He⁺ in a cavity of radius 6 and in an electric field of 0.03, m = 2: a lower bound from the local energy, built term by term

An electron moves at distance r from a nucleus of charge 2 fixed at the origin. An electric field of 0.03 is parallel to z. A hard wall confines it to r ≤ 6. E is the lowest level with angular momentum 2 about the z axis. In atomic units
  H = −∇²/2 + V, with V = 3z/100 − 2/r.
A large variational calculation gives E ≈ −0.130705 (computed). The task is to prove a lower bound without a basis set.

The configurations are |z| ≤ r with r ≤ 6. The lowest state is unique and has no nodes beyond those that its symmetry forces, so it is χ times a function of r and z, where χ = (x + iy)². As ∇²χ = 0, ∇²(χf) = χΔf, where Δf = ∇²f + 2∇χ·∇f/χ. Then
  |∇r|² = 1, |∇z|² = 1, ∇r·∇z = z/r, Δr = 6/r, Δz = 0.

The local energy of φ = χ exp(−S) is
  W = Hφ/φ = V + ΔS/2 − |∇S|²/2.
For any state ψ of this form, integration by parts gives ⟨ψ|H − W|ψ⟩ = ∫|∇ψ − ψ∇φ/φ|²/2 ≥ 0, so E ≥ inf W (Barta's inequality). Here S must be finite inside the region. It may have cusps, but no kink across a surface, which would add a delta function to W. W is concave in the coefficients of S, so optimizing them is a convex problem with one constraint for each configuration, and only a few constraints are active. Adding a multiple of f to S changes W at the rate Δf/2 − ∇S·∇f. It can raise the best bound by at most its coefficient times the sum of these rates, weighted by the active constraints' Lagrange multipliers. Limits are for ε → 0⁺. Where W diverges, the constraint is that its leading coefficient is not negative, and the rates are those of that coefficient. The rates use the printed coefficients. Multipliers and optimized values are only computed. The multipliers add up to 1, apart from those where W diverges, and negligible ones are left out. “Proved” means that W ≥ the bound, with its denominators cleared, was verified rigorously for all configurations by Bernstein subdivision. Proved bounds are rounded down, and the gaps and their percentages come from the bounds and E as printed.

Start with S = αr + βz + γ ln(6 − r), for which
  W = (3α − 2)/r − β²/2 + 3z/100 − 3γ/(r(6 − r)) − γ/(2(6 − r)²) − (α − γ/(6 − r))²/2 − βz(α − γ/(6 − r))/r.
With γ = −0.9, β = 0.114 and α = 0.542, E ≥ −0.1506 is proved, which leaves a gap of 0.020 to the computed E.
At the optimum, the active constraints are:
  (1) r = 4.2, z = −4.2 (along −z): multiplier 0.55
  (2) r = 1.85, z = 1.85 (along +z): multiplier 0.34
  (3) r = 5.26, z = 5.26 (along +z): multiplier 0.11
Constraint (1) lies on z = −r, where
  W = (3α − 2)/r − 3r/100 − 3γ/(r(6 − r)) − γ/(2(6 − r)²) − (α − β − γ/(6 − r))²/2.

Each new term comes from a scan of simple ones, with constants sized from the variational wave function. Every candidate in turn is added, with all the coefficients roughly optimized, and one is picked by how much of the gap it closes, with a penalty for a long Δf. The other candidates shown are sampled afterwards, favouring those that gain, but leaving out any that beat it or nearly tie. Pairs of the candidates shown are tried too, though some may be skipped. A pair is kept only if it looks clearly better than those tried that include the term picked and have no tiny coefficient. The search also tries dropping a term that it added earlier, or changing any constant in it. These tries are reported only when they are adopted.

Round 1. About 50 candidates are tried for a term δf, including these:
  f = z²/(1 + r), Δf = 2/(1 + r) − 10z²/(r(1 + r)²) + 2z²/(1 + r)³.
  f = rz², Δf = 2r + 10z²/r.
  f = r²z, Δf = 18z.
  f = r²z², Δf = 2r² + 22z².
  f = 1/(3 + r − z), Δf = −6/(r(3 + r − z)²) + 4/(3 + r − z)³ − 4z/(r(3 + r − z)³).
With all the coefficients optimized again:
  f | rates at (1), (2), (3) | weighted sum | best δ | bound
  z²/(1 + r) | −1.4, −1.4, −2.2 | −1.5 | −0.019 | −0.1404
  rz² | −24, 2.1, −120 | −26 | −0.00056 | −0.1437
  r²z | 11.3, 7.69, −108 | −3.1 | −0.00011 | −0.1496
  r²z² | −63, 19, −760 | −110 | −0.000092 | −0.1446
  1/(3 + r − z) | 0.011, −0.18, −0.063 | −0.062 | −0.39 | −0.1392
Keep 1/(3 + r − z), so that S = αr + βz + γ ln(6 − r) + δ/(3 + r − z).
With δ = −0.4, γ = −0.94, β = 0.123 and α = 0.503, E ≥ −0.1395 is proved, which leaves a gap of 0.0088.
At the optimum, the active constraints are:
  (1) r = 2.76, z = 0.44 (at 81° to +z): multiplier 0.5
  (2) r = 3.77, z = −2.83 (at 139° to +z): multiplier 0.44
  (3) r = 5.45, z = 4.91 (at 26° to +z): multiplier 0.06

Round 2. About 50 candidates are tried for a term ηf, including these:
  f = r³z, Δf = 30rz.
  f = ln(30 + r²), Δf = 14/(30 + r²) − 4r²/(30 + r²)².
  f = r²z².
  f = z/(30 + r²), Δf = 8r²z/(30 + r²)³ − 18z/(30 + r²)².
  f = z³/(10 + r)², Δf = 6z/(10 + r)² − 24z³/(r(10 + r)³) + 6z³/(10 + r)⁴.
  f = ln(10 + r²), Δf = 14/(10 + r²) − 4r²/(10 + r²)².
  f = z/(10 + r), Δf = 2z/(10 + r)³ − 8z/(r(10 + r)²).
With all the coefficients optimized again:
  f | rates at (1), (2), (3) | weighted sum | best η | bound
  r³z | 4.9, −28, −960 | −67 | −0.00010 | −0.1353
  ln(30 + r²) | 0.054, 0.00057, −0.32 | 0.0081 | 0.18 | −0.1384
  r²z² | 7.3, 5.1, −930 | −50 | −0.00010 | −0.1368
  z/(30 + r²) | −0.0074, 0.015, −0.010 | 0.0023 | 0.78 | −0.1384
  z³/(10 + r)² | 0.0072, 0.040, −0.49 | −0.0082 | no gain (meaning under about 1% of what is left to gain)
  ln(10 + r²) | 0.090, −0.021, −0.50 | 0.0058 | 0.092 | −0.1388
  z/(10 + r) | −0.020, 0.044, −0.10 | 0.0034 | 0.58 | −0.1385
Keep r³z, so that S = αr + βz + γ ln(6 − r) + δ/(3 + r − z) + ηr³z.
With η = −0.0001, δ = −0.5, γ = −0.994, β = 0.123 and α = 0.492, E ≥ −0.1354 is proved, which leaves a gap of 0.0047.
At the optimum, the active constraints are:
  (1) r = 2.85, z = 0.53 (at 79° to +z): multiplier 0.703
  (2) r = 4.42, z = −3.15 (at 135° to +z): multiplier 0.29
  (3) r = 5.77, z = 4.57 (at 38° to +z): multiplier 0.007

Round 3. Try other constants in the term 1/(3 + r − z), written as 1/(k + r − z):
  k = 0.5: −0.1379
  k = 1: −0.1369
  k = 10: −0.1345
  k = 20: −0.1348
Keep k = 10, so that S = αr + βz + γ ln(6 − r) + δ/(10 + r − z) + ηr³z.
With η = −0.00012, δ = −4.4, γ = −0.999, β = 0.136 and α = 0.477, E ≥ −0.1347 is proved, which leaves a gap of 0.0040.
At the optimum, the active constraints are:
  (1) r = 4.1, z = −1.5 (at 111° to +z): multiplier 0.5395
  (2) r = 2.6, z = 0.6 (at 77° to +z): multiplier 0.46
  (3) r = 5.94, z = 4 (at 48° to +z): multiplier 0.0005

Round 4. About 45 candidates are tried for a term ζf, including these:
  f = rz, Δf = 8z/r.
  f = ln(30 + r²).
  f = r³, Δf = 24r.
  f = r²z.
  f = ln(10 + r), Δf = 6/(r(10 + r)) − 1/(10 + r)².
With all the coefficients optimized again:
  f | rates at (1), (2), (3) | weighted sum | best ζ | bound
  rz | 1.1, −0.32, −130 | 0.38 | 0.0096 | −0.1312
  ln(30 + r²) | −0.039, 0.064, −3.0 | 0.0069 | 0.14 | −0.1340
  r³ | −0.72, 14, −1700 | 5.2 | 0.00022 | −0.1339
  r²z | 3.2, 0.88, −1200 | 1.5 | 0.0023 | −0.1324
  ln(10 + r) | −0.021, 0.023, −1.0 | −0.0012 | −0.88 | −0.1337
Keep rz, so that S = αr + βz + γ ln(6 − r) + δ/(10 + r − z) + ηr³z + ζrz.
With ζ = 0.0096, η = −0.000234, δ = −0.45, γ = −1, β = 0.0872 and α = 0.49765, E ≥ −0.13125 is proved, which leaves a gap of 0.00055.
At the optimum, the active constraints are:
  (1) r = 3.7, z = 0 (at 90° to +z): multiplier 0.79
  (2) r = 2.9, z = −2.9 (along −z): multiplier 0.15
  (3) r = 1.2, z = 1.2 (along +z): multiplier 0.05
  (4) r = 5.57, z = −3.25 (at 126° to +z): multiplier 0.01
  (5) r = 6 − ε, z = 6 − ε (at the wall, along +z): ε²W → −γ²/2 − γ/2, multiplier 0.073
Constraint (3) lies on z = r, where
  W = (300α − 3δ − 200)/(100r) + 4ζ + 3r/100 + 15ηr² − 3γ/(r(6 − r)) − γ/(2(6 − r)²) − (α + β + 2ζr + 4ηr³ − γ/(6 − r))²/2.

Round 5. About 40 candidates are tried for a term κf, including these:
  f = ln(5 + r²), Δf = 14/(5 + r²) − 4r²/(5 + r²)².
  f = z²/(1 + r)², Δf = 2/(1 + r)² − 20z²/(r(1 + r)³) + 6z²/(1 + r)⁴.
  f = ln(1 + r − z), Δf = 6/(r(1 + r − z)) − 2/(1 + r − z)² + 2z/(r(1 + r − z)²).
  f = ln(5 + z²), Δf = 2/(5 + z²) − 4z²/(5 + z²)².
  f = z/(5 + r²), Δf = 8r²z/(5 + r²)³ − 18z/(5 + r²)².
  f = 1/(3 + r − z).
With all the coefficients optimized again:
  f | rates at (1), (2), (3), (4), (5) | weighted sum | best κ | bound
  ln(5 + r²) | −0.074, 0.12, 0.71, −0.72, 0 | −0.012 | −0.017 | −0.13107
  z²/(1 + r)² | 0.045, −0.38, −0.92, −0.054, 0 | −0.068 | −0.0030 | −0.13112
  ln(1 + r − z) | −0.049, −0.098, 2.5, −0.41, 0 | 0.067 | 0.0027 | −0.13116
  ln(5 + z²) | 0.2, −0.32, −0.22, −0.68, 0 | 0.092 | 0.00044 | −0.13121
  z/(5 + r²) | −0.0058, 0.091, −0.30, −0.021, 0 | −0.0061 | −0.022 | −0.13117
  1/(3 + r − z) | 0.0070, 0.011, −0.28, 0.029, 0 | −0.0065 | −0.020 | −0.13115
Keep ln(5 + r²), so that S = αr + βz + γ ln(6 − r) + δ/(10 + r − z) + ηr³z + ζrz + κ ln(5 + r²).
With κ = −0.017, ζ = 0.0093, η = −0.000228, δ = −0.7, γ = −0.9994, β = 0.0895 and α = 0.50328, E ≥ −0.13109 is proved, which leaves a gap of 0.00039.
At the optimum, the active constraints are:
  (1) r = 3.44, z = −0.08 (at 91° to +z): multiplier 0.6393
  (2) r = 2.6, z = −2.6 (along −z): multiplier 0.14
  (3) r = 5.2, z = −0.9 (at 100° to +z): multiplier 0.12
  (4) r = 1.8, z = 1.2 (at 48° to +z): multiplier 0.1
  (5) r = 5.84, z = 2.25 (at 67° to +z): multiplier 0.0007

Round 6. About 35 candidates are tried for a term νf, including these:
  f = r²/(3 + r), Δf = 14/(3 + r) − 10r/(3 + r)² + 2r²/(3 + r)³.
  f = z²/(1 + r)².
  f = z/(5 + r²).
  f = r², Δf = 14.
  f = ln(1 + r), Δf = 6/(r(1 + r)) − 1/(1 + r)².
With all the coefficients optimized again:
  f | rates at (1), (2), (3), (4), (5) | weighted sum | best ν | bound
  r²/(3 + r) | 0.021, 0.39, −0.99, 0.60, −5.5 | 0.0054 | 0.0037 | −0.13106
  z²/(1 + r)² | 0.051, −0.43, 0.024, −0.24, −0.043 | −0.049 | −0.0031 | −0.13097
  z/(5 + r²) | −0.00519, 0.117, −0.00466, −0.152, 0.0393 | −0.0027 | −0.014 | −0.13105
  r² | 0.891, 3.50, −11.1, 4.07, −71.9 | 0.084 | 0.00018 | −0.13106
  ln(1 + r) | −0.029, 0.095, −0.20, 0.24, −0.92 | −0.0059 | −0.0052 | −0.13106
Keep z²/(1 + r)², so that S = αr + βz + γ ln(6 − r) + δ/(10 + r − z) + ηr³z + ζrz + κ ln(5 + r²) + νz²/(1 + r)².
With ν = −0.003, κ = −0.008, ζ = 0.0101, η = −0.000234, δ = −0.1, γ = −0.9997, β = 0.0838 and α = 0.50279, E ≥ −0.13099 is proved, which leaves a gap of 0.00029.
At the optimum, the active constraints are:
  (1) r = 3.88, z = 0.04 (at 89° to +z): multiplier 0.57
  (2) r = 2.77, z = −1.55 (at 124° to +z): multiplier 0.26
  (3) r = 1.4, z = 0.7 (at 60° to +z): multiplier 0.1
  (4) r = 5.36, z = −1.04 (at 101° to +z): multiplier 0.07

Round 7. The term 1/(10 + r − z) now adds little, as the others alone can reach −0.130973.
Drop it, so that S = αr + βz + γ ln(6 − r) + ηr³z + ζrz + κ ln(5 + r²) + νz²/(1 + r)².
With ν = −0.0036, κ = −0.007, ζ = 0.0103, η = −0.000236, γ = −0.9996, β = 0.08273 and α = 0.50299, E ≥ −0.13098 is proved, which leaves a gap of 0.00028.
At the optimum, the active constraints are:
  (1) r = 3.97, z = 0.08 (at 89° to +z): multiplier 0.57
  (2) r = 2.78, z = −1.62 (at 126° to +z): multiplier 0.25
  (3) r = 1.28, z = 0.58 (at 63° to +z): multiplier 0.1
  (4) r = 5.3, z = −1.1 (at 102° to +z): multiplier 0.08

Round 8. About 40 candidates are tried for a term δf, including these:
  f = ln(10 + r).
  f = z/(1 + r)², Δf = 6z/(1 + r)⁴ − 16z/(r(1 + r)³).
  f = r²z².
  f = r³.
  f = z³/(1 + r)², Δf = 6z/(1 + r)² − 24z³/(r(1 + r)³) + 6z³/(1 + r)⁴.
  f = z/(5 + r²).
  f = z², Δf = 2.
With all the coefficients optimized again:
  f | rates at (1), (2), (3), (4) | weighted sum | best δ | bound
  ln(10 + r) | −0.020, 0.023, 0.14, −0.091 | 0.0011 | 0.039 | −0.130954
  z/(1 + r)² | −0.0048, 0.043, −0.25, −0.0048 | −0.017 | −0.0098 | −0.130893
  r²z² | 15, 17, 3.9, −1.7 | 13 | 0.0000029 | −0.130945
  r³ | 0.60, 16, 12, −98 | −2.3 | −0.000015 | −0.130958
  z³/(1 + r)² | 0.0096, 0.019, 0.15, −0.067 | 0.020 | no gain
  z/(5 + r²) | −0.0058, 0.053, −0.14, −0.0057 | −0.0045 | −0.020 | −0.130906
  z² | 0.98, −0.17, 0.51, 0.34 | 0.59 | 0.00018 | −0.130903
Keep z/(1 + r)², so that S = αr + βz + γ ln(6 − r) + ηr³z + ζrz + κ ln(5 + r²) + νz²/(1 + r)² + δz/(1 + r)².
With δ = −0.01, ν = −0.00305, κ = −0.0073, ζ = 0.0097, η = −0.000229, γ = −0.99953, β = 0.08485 and α = 0.50295, E ≥ −0.1309 is proved, which leaves a gap of 0.00020.

In all, S = 0.50295r + 0.08485z − 0.99953 ln(6 − r) − 0.000229r³z + 0.0097rz − 0.0073 ln(5 + r²) − 0.00305z²/(1 + r)² − 0.01z/(1 + r)²
gives E ≥ −0.1309. The gap is 0.98% of the first one. Optimized, all the terms give −0.130893, and leaving out one that was added earlier would give:
  without r³z: −0.1386
  without rz: −0.1363
  without ln(5 + r²): −0.13103
  without z²/(1 + r)²: −0.13183